Ground-state bootstrap of a Kerr oscillator with one- and two-photon driving

A bosonic mode a has, with no cut-off on the number of quanta,
  H = a†²a² − 2(a† + a) − (a†² + a²) + 0.1(a†³a + a†a³).
Bound its lowest eigenvalue E₀ on both sides.

Bounds, including derived ones, are rounded outwards (lower ones down, upper ones up). Widths and growth factors come from the printed numbers, and keep two significant digits.

Means are taken in a ground state, averaged over complex conjugation, so they are real. The equation of motion is
  [a, H] = 0.3a†²a + 2a†a² + 0.1a³ − 2a† − 2
For y(m, n) = ⟨a†ᵐaⁿ⟩, stationarity is the recursion
  0.1(m − 3n) y(m + 2, n) + 2(m − n) y(m + 1, n + 1) + 0.1(3m − n) y(m, n + 2) − 0.1n(3n − 23) y(m + 1, n − 1) + (m − n)(m + n − 1) y(m, n) + 0.1m(3m − 23) y(m − 1, n + 1) + 2n y(m, n − 1) − 2m y(m − 1, n) − 0.1n(n − 1)(n − 12) y(m, n − 2) + 0.1m(m − 1)(m − 12) y(m − 2, n) = 0
Some of its first cases, as ⟨[O, H]⟩ = 0, are
  O = a: 0.1⟨a³⟩ + 2.3⟨a†a²⟩ − 2⟨a⟩ − 2 = 0
  O = a²: 0.2⟨a⁴⟩ + 4⟨a†a³⟩ + 0.6⟨a†²a²⟩ + 2⟨a²⟩ − 3.4⟨a†a⟩ − 4⟨a⟩ − 2 = 0
  O = a†a²: −0.1⟨a†a⁴⟩ + 2.5⟨a†²a³⟩ + 2⟨a³⟩ − 1.4⟨a†a²⟩ + 2⟨a²⟩ − 4⟨a†a⟩ − 2⟨a⟩ = 0
  O = a³: 0.3⟨a⁵⟩ + 6⟨a†a⁴⟩ + 0.9⟨a†²a³⟩ + 6⟨a³⟩ − 4.2⟨a†a²⟩ − 6⟨a²⟩ − 5.4⟨a⟩ = 0
No operator lowers the ground energy, so ⟨O†[H, O]⟩ ≥ 0:
  O = a: −0.4⟨a†a³⟩ − 2⟨a†²a²⟩ + 2⟨a²⟩ + 2⟨a⟩ ≥ 0
  O = a†: 0.4⟨a†a³⟩ + 2⟨a†²a²⟩ − 1.4⟨a²⟩ + 4⟨a†a⟩ − 2⟨a⟩ ≥ 0
  O = a†a: −0.4⟨a†a³⟩ + 4⟨a²⟩ + 2⟨a⟩ ≥ 0
  O = a²: −0.8⟨a†²a⁴⟩ − 4⟨a†³a³⟩ + 3.4⟨a†a³⟩ − 2⟨a†²a²⟩ + 4⟨a†a²⟩ + 2⟨a²⟩ ≥ 0
  O = a†²: 0.8⟨a†²a⁴⟩ + 4⟨a†³a³⟩ + 0.6⟨a†a³⟩ + 26⟨a†²a²⟩ − 4⟨a†a²⟩ − 5.2⟨a²⟩ + 32⟨a†a⟩ − 8⟨a⟩ + 4 ≥ 0

For a short certificate, H equals −5.353 + v†Gv, where the positive pivots of G's Gaussian elimination show that it is a sum of squares:
  v = (a², a†a, a, a†, 1), G = [0.5444, 0.1, −0.4764, 0, −0.3513; 0.1, 0.4556, 0.8013, −0.3249, −1.5; −0.4764, 0.8013, 2.3007, −0.6487, −2.724; 0, −0.3249, −0.6487, 0.2437, 1.0489; −0.3513, −1.5, −2.724, 1.0489, 5.1093], pivots ≈ 0.54, 0.44, 0.077, 4.8×10⁻⁴, 0.0025
So E₀ ≥ −5.353.

By themselves, squares O†O with O above degree 2 add nothing, since their leading terms can't cancel. They count in the rows that impose both ⟨O†O⟩ ≥ 0 and ⟨O†[H, O]⟩ ≥ 0. The table has the least and greatest ⟨H⟩ that the constraints allow, for all O up to a degree, from exactly checked semidefinite duals. The width between them is relative to 0.148, the best upper bound's gain over the best coherent state, whose energy is about −5.199.

constraints | free moments | lower | upper | width | seconds
squares only | 8 | −5.347033 | none | — | 0.02
both, degree 2 | 9 | −5.347033 | −4.698 | 4.4 | 0.02
both, degree 3 | 12 | −5.34701735 | −5.3470155 | 1.3×10⁻⁵ | 0.04
both, degree 4 | 15 | −5.347016840 | −5.347016839 | 6.8×10⁻⁹ | 0.06

A trial state with 70 oscillator states gives E₀ ≤ −5.347016839. With constraints left out at degree 3, each bound's distance from the opposite end of the best interval, [−5.347016840, −5.347016839], grows by the factor in brackets:

restriction | lower | upper
O above degree 2 only annihilates | −5.3470230 (×12) | −5.34627 (×560)
O above degree 2 has at most one creation operator | −5.3470190 (×4.2) | −5.346955 (×46)
⟨O†[H, O]⟩ ≥ 0 only to degree 2, stationarity kept | −5.34701750 (×1.3) | −5.346973 (×33)
⟨O†O⟩ only to degree 2 | −5.3470247 (×15) | −5.3425 (×3400)

With ⟨H⟩ at most the trial state's energy, the constraints bound other means, beside uncertified values.

mean of | certified at degree 3 | an optimum with squares only
a†a | [1.64152, 1.64154] | 1.64
a†²a² | [2.23925, 2.23926] | 2.24
a† + a | [2.54003, 2.54005] | 2.54
a†² + a² | [2.91173, 2.91174] | 2.91

The best coherent state, rounded to a = 1.2, gives E₀ ≤ −5.191. The ratio ⟨a†²a²⟩/⟨a†a⟩² is in [0.8309, 0.8311], so the number distribution is narrower than Poisson's. The variance of a + a† is in [0.7429, 0.7431], below the vacuum's 1.